Lehmann's bounds on four ¹Σ⁺ levels of BH₂⁵⁺ (line with spacings R and 3R/2, R = 1 bohr)

Two electrons move in the continuum around fixed nuclei: B, H(1) and H(2) lie on a line in that order, with spacings R and 3R/2, where R = 1. In atomic units Ĥ = h₁ + h₂ + 1/r₁₂, with h = −∇²/2 − 5/r_B − 1/r_H(1) − 1/r_H(2). Energies omit the nuclear repulsion, 5/1 + 1/1.5 + 5/2.5 ≈ 7.667. The point group is C∞v, of whose rotations about the z axis only multiples of 45° are used to sort the states. In the sector ¹Σ⁺ (totally symmetric), the levels are E₀ ≤ E₁ ≤ …, with each multiplet counted once. Enclose the lowest few together.

Energy bounds are rounded outwards (lower ones and ρ down, upper ones up), and certified gaps are rounded up. Heights above E₀ and their percentages come from the printed bounds.

The states of h below −1.1 are counted by the eigenvalues above 1 of its Birman–Schwinger kernel. Expanding that in 1950 Sturmians, with a bound on the rest, shows that eigenvalue number 32 is at most 0.975, so there are only 31: 11×σ + 6×π + 3×δ + φ. Gaussian orbitals |i⟩ approximate those, and 3×π + 6×σ + δ more allow for correlation. Bounds on their residuals prove h ≥ Σ eᵢ|i⟩⟨i| − 1.1(1 − P), where P projects on all 45. These are the main ones used below, with their radius about the centre of charge, their mean inverse distance from each kind of centre (which shows where they sit) and their e:

orbital | √⟨r²⟩ | ⟨1/r_B⟩ | ⟨1/r_H(1)⟩ | ⟨1/r_H(2)⟩ | e
1σ | 0.601 | 5.00 | 1.01 | 0.40 | −13.914
2σ | 0.864 | 1.28 | 1.77 | 0.58 | −5.204
3σ | 1.45 | 1.30 | 0.63 | 0.33 | −4.061
4σ | 1.8 | 0.67 | 0.84 | 1.16 | −3.085
5σ | 2.0 | 0.65 | 0.81 | 0.43 | −2.446
6σ | 2.8 | 0.61 | 0.39 | 0.25 | −1.997
7σ | 2.4 | 0.59 | 0.63 | 0.85 | −1.884

Without repulsion a configuration has its bare energy, the sum of its e. A state with an electron outside P is only known to lie above −13.914 − 1.1 = −15.014, a ceiling on every bound from these orbitals. Bazley's projection restores part of the repulsion: by Cauchy–Schwarz, 1/r₁₂ is at least the operator that is (Q r₁₂ Q)⁻¹ on a set Q of configurations and 0 elsewhere, so that replacement lowers every level.

Alone in Q, a configuration is lifted by 1/⟨r₁₂⟩, which is less than its true ⟨1/r₁₂⟩, while the others stay at their bare energies. The lowest few are:

sector | configuration | bare | ⟨r₁₂⟩ | bare + 1/⟨r₁₂⟩ | ⟨1/r₁₂⟩
¹Σ⁺ | (1σ)² | −13.914 − 13.914 = −27.828 | 0.4378 | −25.54 | 3.12
¹Σ⁺ | 1σ 2σ | −13.914 − 5.204 = −19.118 | 1.049 | −18.16 | 1.28
¹Σ⁺ | 1σ 3σ | −13.914 − 4.061 = −17.975 | 1.116 | −17.08 | 1.26
¹Σ⁺ | 1σ 4σ | −13.914 − 3.085 = −16.999 | 2.064 | −16.51 | 0.669
¹Σ⁺ | 1σ 5σ | −13.914 − 2.446 = −16.360 | 1.911 | −15.84 | 0.650
¹Σ⁺ | 1σ 6σ | −13.914 − 1.997 = −15.911 | 2.378 | −15.49 | 0.598
¹Σ⁺ | 1σ 7σ | −13.914 − 1.884 = −15.798 | 2.527 | −15.40 | 0.590

That projection supplies a ρ ≤ Eₙ. Take the lowest n Ritz functions ψ of K correlated Gaussians, with upper bounds λ and residuals r = (Ĥ − λ)ψ. If their matrix of (Ĥ − x)(Ĥ − ρ) has k negative eigenvalues, then at least k levels lie between x and ρ, so Eₙ₋ₖ > x. That is Lehmann's bound. Even with half its kinetic energy, h is certified to stay above −29. So with T the electrons' kinetic energy and any s > 0, Ĥ + c ≥ (T + s)/2 for c = 58 + s/2. Dividing the product by Ĥ + c gives a weighted bound, in which (ρ + c)μ takes the place of ‖r‖² when x is near λ, for a certified μ ≥ 2⟨r|(T + s)⁻¹|r⟩. For comparison, "one by one" estimates the gap from applying that to single functions from the top down, each taking as its ρ the better of the result for the level above and Bazley's bound on it.

¹Σ⁺ has 17·18/2 (σ⊗σ) + 9·10/2 (π⊗π) + 4·5/2 (δ⊗δ) + 1·2/2 (φ⊗φ) = 209 configurations. With Q made from the lowest orbitals:

orbitals | size of Q | E₀ ≥ | E₁ ≥ | E₂ ≥ | E₃ ≥ | E₄ ≥
1 | 1 | −25.544 | −19.118 | −17.975 | −16.999 | −16.360
2 | 3 | −25.514 | −18.144 | −17.975 | −16.999 | −16.360
4 | 4 | −25.508 | −18.142 | −17.975 | −16.999 | −16.360
5 | 7 | −25.467 | −18.139 | −17.039 | −16.999 | −16.360
8 | 13 | −25.457 | −18.108 | −17.037 | −16.476 | −16.360
13 | 22 | −25.453 | −18.102 | −17.033 | −16.474 | −15.911
18 | 47 | −25.436 | −18.083 | −16.998 | −16.443 | −15.806
31 | 94 | −25.427 | −18.076 | −16.987 | −16.437 | −15.792
38 | 148 | −25.361 | −18.035 | −16.932 | −16.414 | −15.770
45 | 209 | −25.055 | −17.975 | −16.866 | −16.388 | −15.761

Take n = 4, ρ = −15.761, s = 20 and c = 68. In brackets is each Ritz value's gap to its weighted lower bound, with both rounded outwards:

K | λ₀ | λ₁ | λ₂ | λ₃ | seconds
8 | −24.371 (39.242) | −17.372 (29.726) | −16.346 (19.237) | −15.836 (13.585) | 0.1
16 | −24.796 (9.194) | −17.774 (8.543) | −16.711 (8.778) | −16.184 (6.964) | 0.3
32 | −24.833 (0.180) | −17.911 (2.839) | −16.810 (2.047) | −16.316 (1.894) | 0.5
64 | −24.844 (0.024) | −17.930 (0.207) | −16.825 (0.309) | −16.359 (0.620) | 1.8
128 | −24.8454 (0.0030) | −17.933 (0.021) | −16.827 (0.040) | −16.363 (0.085) | 6.4
256 | −24.84567 (0.00025) | −17.9341 (0.0025) | −16.8279 (0.0034) | −16.364 (0.013) | 25

At K = 256, the certified gaps compare with the estimates from the matrix's diagonal alone:

level | ‖r‖²/(ρ − λ) | unweighted gap | μ(ρ + c)/(ρ − λ) | weighted gap | one by one
E₀ | 7.70/9.08467 ≈ 0.85 | 1.1 | 4.32×10⁻⁵·52.239/9.08467 ≈ 0.00025 | 0.00025 | 0.00031
E₁ | 4.60/2.1731 ≈ 2.1 | 7.1 | 0.000102·52.239/2.1731 ≈ 0.0025 | 0.0025 | 0.0048
E₂ | 4.97/1.0669 ≈ 4.7 | 4.7 | 6.64×10⁻⁵·52.239/1.0669 ≈ 0.0033 | 0.0034 | 0.0076
E₃ | 5.26/0.603 ≈ 8.7 | 3.7 | 0.000143·52.239/0.603 ≈ 0.012 | 0.013 | 0.012

level | leading configurations (uncertified) | best enclosure | height above E₀
E₀ | (1σ)² 98% | [−24.84592, −24.84567] | —
E₁ | 1σ 2σ 95% | [−17.9366, −17.9341] | [6.90907, 6.91182] (±0.020%)
E₂ | 1σ 3σ 94% | [−16.8313, −16.8279] | [8.01437, 8.01802] (±0.023%)
E₃ | 1σ 4σ 91% | [−16.377, −16.364] | [8.46867, 8.48192] (±0.078%)